Casimir bounds for spins 1/2 on a square pyramid

All 5 sites have spin s = 1/2. H = Σ J Sᵢ·Sⱼ over 8 bonds:
J = 2 on 1–2, 1–4, 2–3, 2–5, 3–4, 4–5
J = 1 on 1–5, 3–5
Bound E₀, the lowest of its 32 energies, by splitting H into solvable pieces.

Bounds are rounded outwards (lower ones down, upper ones up). Gaps come from the printed bounds.

If H is a sum of pieces, E₀ is at least the sum of their lowest eigenvalues. S(A) sums the spins on the sites A, so S(A)² = Σ s(s+1) + 2Σ Sᵢ·Sⱼ. Two such spins of sizes a and b, coupled to c (written a ⊗ b → c), have S(A)·S(B) = [c(c+1) − a(a+1) − b(b+1)]/2. Images are under the 4 symmetries generated by (2 4) and (1 3).

Minimizing each bond, E₀ ≥ −6×2×(1/2)×(1/2 + 1) − 2×(1/2)×(1/2 + 1) = −10.5. That would need S₅·S(1,2,3,4) = −4×0.75 = −3, below its minimum −1.5.

A star is a site with some of its neighbours. A linear program shares the couplings among stars:
  0.5 S₅·S(1,2,3,4) ≥ −0.5×(1/2)×(2 + 1) = −0.75
  0.5 S₁·S(2,4,5) ≥ −0.5×(1/2)×(3/2 + 1) = −0.625; likewise S₃·S(2,4,5)
  1.5 S₂·S(1,3,5) ≥ −1.5×(1/2)×(3/2 + 1) = −1.875; likewise S₄·S(1,3,5)
Pairs in several pieces get their full J: 1.5 + 0.5 = 2 on 1–2, 2–5; 2×0.5 = 1 on 1–5 (and pairs equivalent by symmetry). So E₀ ≥ −0.75 − 2×0.625 − 2×1.875 = −5.75. No weights do better: ⟨Sᵢ·Sⱼ⟩ = −0.4375 on 1–2, 1–4, 2–3, 3–4; −0.375 on 1–5, 2–5, 3–5, 4–5 obeys all such inequalities at this energy. But it makes S(1,2,5)² = 2.25 + 2×(−0.4375 − 2×0.375) = −0.125, below its minimum 0.75.

Adding triangles:
  S₂·S(1,3,5) ≥ −(1/2)×(3/2 + 1) = −1.25; likewise S₄·S(1,3,5)
  0.5 S₁·S(2,4) ≥ −0.5×(1/2)×(1 + 1) = −0.5; likewise S₃·S(2,4)
  0.25 S(1,2,5)² ≥ 0.25×(1/2)×(3/2) = 0.1875; likewise S(1,4,5)², S(2,3,5)² and S(3,4,5)²
Pairs in several pieces get their full J: 1 + 2×0.5 = 2 on 1–2, 2–5; 2×0.5 = 1 on 1–5 (and pairs equivalent by symmetry). Subtract the squares' s(s+1) terms, 3×0.75 = 2.25. So E₀ ≥ −2×1.25 − 2×0.5 + 4×0.1875 − 2.25 = −5. Bicliques such as S(1,3)·S(2,4,5) gain nothing.

S(A)², S(B)² and S(A)·S(B) commute, so mixed pieces are solvable too, bonded or not:
  2 S₂·S(1,3,5) + 0.25 S(1,3,5)² is least at 1/2 ⊗ 3/2 → 1: 2×(−1.25) + 0.25×3.75 = −1.5625 [2 images]
  −S₁·S₃ ≥ −(1/2)×(1/2) = −0.25
Pairs in several pieces get their full J: 2×0.5 − 1 = 0 on 1–3; 2×0.5 = 1 on 1–5 (and pairs equivalent by symmetry). Subtract the squares' s(s+1) terms, 1.5×0.75 = 1.125. So E₀ ≥ −2×1.5625 − 0.25 − 1.125 = −4.5.

Any state's mean energy bounds E₀ from above. A collinear state with 2, 4 down frustrates 1–5, 3–5 and gives −6×0.5 + 2×0.25 = −2.5. In a coupled state Sᵢ acts as gᵢS(A) (projection theorem), with g = 1 at first. Joining A to B adds the energy K times the product S(A)·S(B), where K = Σ J gᵢgⱼ over the bonds between them:
  Align S(1,3,5) to 3/2: g = 1/3, inner bonds 2×1×0.25 = 0.5.
  Align S(2,4) to 1: g = 1/2.
  S(1,3,5) with S(2,4), 3/2 ⊗ 1 → 1/2: product (0.75 − 3.75 − 2)/2 = −2.5, K = 6×2×(1/3)×(1/2) = 2, energy −5.
So E₀ ≤ 0.5 − 5 = −4.5, with S = 1/2.

method | certified E₀ | relative gap to −4.5000
8 bonds | ≥ −10.5000 | 133%
+ 27 stars | ≥ −5.7500 | 28%
+ 4 triangles | ≥ −5.0000 | 11%
+ 7 bicliques | ≥ −5.0000 | 11%
3 pieces as above | ≥ −4.5000 | 0
SDP, ⟨O†O⟩ ≥ 0 for O linear in the spins (5 moments, <0.1 s) | ≥ −7.5001 | 67%
SDP, O quadratic (11 moments, <0.1 s) | ≥ −4.50001 | <0.001%
collinear | ≤ −2.5000 | 44%
coupled | ≤ −4.5000 | 0

The bounds meet: E₀ = −4.5 exactly, and the coupled state minimizes every piece of the last split at once.